Bounds on the charge gap of a 10-site piece of the triangular lattice in the Hubbard model

The sites, with one orbital each, lie on a triangular grid:

   1       2
 3   4   5
   6   7   8   9
            10

The 15 nearest-neighbour bonds are 3–4–5, 6–7–8–9–10, 1–3, 1–4, 2–5, 3–6, 4–6, 4–7, 5–7, 5–8 and 8–10. The Hamiltonian is H = −t Σ hᵢⱼ + U Σ nᵢ↑nᵢ↓, where hᵢⱼ = Σσ (c†ᵢσ cⱼσ + h.c.) hops along a bond. Here t = 1 and U = 3, so energies are in units of t.

E(N) is the lowest energy of this finite lattice model with N electrons and any spin. We bound Δ = E(11) + E(9) − 2E(10).

Bounds are rounded outwards (lower ones down, upper ones up). Differences and percentages come from the printed numbers.

The one-electron levels are −3.4946, −2.2106, −1.1837, −0.4605, 0.2038, 1 (twice), 1.2069, 1.8411 and 2.0975, so 10 free electrons close a shell below a gap of 0.7962.

energy | N = 9 | N = 10 | N = 11 | second difference
free electrons | −14.4950 | −14.2912 | −13.2912 | 0.7962
least interaction energy | 0 | 0 | 3 | 3
best determinant found (upper bounds) | −8.618 | −6.702 | −4.666 | 0.120
Lanczos vector (upper bounds) | −9.638 | −7.768 | −5.589 | 0.309

The Lanczos vectors have spins 1/2, 0 and 1/2. To prove Δ > 0, lower bounds on E(9) and E(11) must add up to more than 2×(−7.768) = −15.536. For each N we minimize ⟨H⟩ over moments for which ⟨A†B⟩ is a positive semidefinite matrix and ⟨A†(Σnᵢ − N)⟩ = 0, averaging over the symmetry (9↔10), and verify the dual solution in interval arithmetic. For N = 9 and 11 every multiplet has a member with total Sᶻ = ½, so that is fixed too. Rung 0 draws A and B from 1, cᵢσ, nᵢ, nᵢ↑nᵢ↓, cᵢ↑cᵢ↓ and the spins Sᵢ, and each later rung adds a family, all together with adjoints, spin-rotated images and i ↔ j.

rung | added | most moments | seconds | E(9) ≥ | E(10) ≥ | E(11) ≥ | Δ ≥ | Δ ≤
0 | – | 505 | 0.3 | −14.377 | −13.377 | −10.260 | −9.101 | 11.527
1 | nᵢ↓cᵢ↑ on the 10 sites | 725 | 0.8 | −10.606 | −9.234 | −6.843 | −1.913 | 3.241
2 | Sᶻᵢcⱼ↑ + S⁻ᵢcⱼ↓ on the 15 bonds | 2147 | 8.3 | −10.002 | −8.284 | −6.061 | −0.527 | 1.341
3 | c†ᵢσ cⱼσ′ and cᵢσ cⱼσ′ on the 15 bonds | 3882 | 42 | −9.970 | −8.236 | −6.005 | −0.439 | 1.245

No rung decides the sign of Δ, which the trial states put at 0.309. The last brackets on the three energies are 0.332, 0.468 and 0.416 wide, which makes that on Δ 1.684 wide, or 545% of the trial states' |Δ|.

Rung 2 gives these bounds when it is told less about the sector.

rung 2 with | E(9) ≥ | E(10) ≥ | E(11) ≥ | Δ ≥ | Δ ≤
no condition on Sᶻ | −10.053 | −8.284 | −6.083 | −0.600 | 1.341
only ⟨Σnᵢ⟩ = N | −10.053 | −8.284 | −6.083 | −0.600 | 1.341

These are some of the last rung's uncertified moments, with the symmetry-averaged trial states' in brackets.

moment | N = 9 | N = 10 | N = 11
⟨n₁⟩ | 0.966 (0.970) | 1.052 (1.145) | 1.138 (1.202)
⟨n₂⟩ | 1.021 (1.053) | 1.087 (1.175) | 1.161 (1.218)
⟨n₃⟩ | 0.852 (0.832) | 0.976 (0.945) | 1.114 (1.147)
⟨n₄⟩ | 0.754 (0.727) | 0.895 (0.849) | 1.041 (1.042)
⟨n₅⟩ | 0.965 (0.992) | 1.035 (1.057) | 1.087 (1.081)
⟨n₆⟩ | 0.975 (1.002) | 1.060 (1.150) | 1.156 (1.227)
⟨n₇⟩ | 0.920 (0.947) | 1.002 (1.020) | 1.077 (1.084)
Σ⟨nᵢ↑nᵢ↓⟩ | 1.023 (1.198) | 1.342 (1.611) | 1.894 (2.074)

Around other electron numbers, rung 2 gives:

N | E(N) ≥ | E(N) ≤ | Δ ≥ | trial Δ | Δ ≤
6 | −11.802 | −11.678 | – | – | –
7 | −11.758 | −11.572 | −0.003 | 0.361 | 0.733
8 | −11.345 | −11.105 | 0.450 | 1.000 | 1.480
9 | −10.002 | −9.638 | −0.353 | 0.403 | 1.131
10 | −8.284 | −7.768 | −0.527 | 0.309 | 1.341
11 | −6.061 | −5.589 | −0.525 | 0.373 | 1.317
12 | −3.419 | −3.037 | −0.320 | 0.584 | 1.348
13 | −0.333 | 0.099 | −0.499 | 0.194 | 1.058
14 | 3.118 | 3.429 | – | – | –